Onsager's bound for 70 ions in a round harmonic trap

70 classical point ions move in three dimensions: 25 of kind A (charge q = 1, stiffness s = 1), 8 of kind B (charge q = 3, stiffness s = 2), 25 of kind C (charge q = 3, stiffness s = 4) and 12 of kind D (charge q = 1, stiffness s = 8). A pair at distance r has the energy qq′/r, and the trap gives each particle qsρ²/2, where ρ is its distance from the centre. Enclose the lowest energy E₀.

Bounds are rounded outwards (lower ones down, upper ones up). Percentage gaps come from the printed bounds.

Onsager's idea is to smear each charge over a ball of radius a. By Newton's theorem that can only lower the repulsions, and it adds the self-energy 3q²/(5a). The result is a charged fluid, whose energy is convex in its density, so it can't lie below the fluid's equilibrium.

The fluid. A layer that encloses the charge y balances at ρ³ = y/s, and adds (3/2)(sy²)^(1/3) per unit charge, whose integral is 0.9(sy⁵)^(1/3). Stiffer kinds lie inside, with empty gaps between them.
kind | y | ρ | energy
D | 0 to 12 | 0 to 1.145 | 113.22
C | 12 to 87 | 1.442 to 2.791 | 2350.54
B | 87 to 111 | 3.517 to 3.814 | 970.14
A | 111 to 136 | 4.806 to 5.143 | 929.63
The total is 4363.53.

Smearing also raises a particle's trap energy by (3/10)qsa². The two costs are least at a³ = q/s, when the ball has the fluid's density, and then total 0.9q²/a. The table uses the unrounded a.
kind | a | cost each | cost in all
A | 1 | 0.9 | 22.50
B | 1.1447 | 7.076 | 56.61
C | 0.9086 | 8.9152 | 222.88
D | 0.5 | 1.8 | 21.60
Subtracting 323.59 gives E₀ ≥ 4039.9.

The best of 300 numerical descents gives 4039.9 ≤ E₀ ≤ 4073.6. Its particles lie at these ρ:
kind | fluid | crystal | 2a | median distance to the nearest particle of any kind
A | 4.81–5.14 | 25 at 4.85–4.91 | 2.00 | 2.70
B | 3.52–3.81 | 8 at 3.60–3.61 | 2.29 | 1.98
C | 1.44–2.79 | 25 at 2.09–2.28 | 1.82 | 1.50
D | 0.00–1.14 | 12 at 0.79–0.82 | 1.00 | 0.83

Overlapping balls account for 1.0% of the gap (uncertified, from unrounded values): 15 BC pairs within 2.05, the closest at 1.92 (under 0.1%); 61 CC pairs within 1.82, the closest at 1.49 (0.8%); 1 CD pair within 1.41, the closest at 1.40 (under 0.1%) and 30 DD pairs within 1.00, the closest at 0.83 (0.2%). The rest is the smeared crystal's energy above the fluid's. Relative to the correlation energy, 289.9, by which the crystal undercuts the 4363.53 of the fluid, the gap is 12%. Other shapes, each at its best size, do no better:
smearing | lower bound | gap
hollow spheres | 4023.7 | 17%
Gaussian clouds | 4028.9 | 15%
balls of one radius, 0.893 | 4026.9 | 16%

By the virial theorem the trap holds a third of E₀, so in any ground state its energy is between 1346.6 and 1357.9.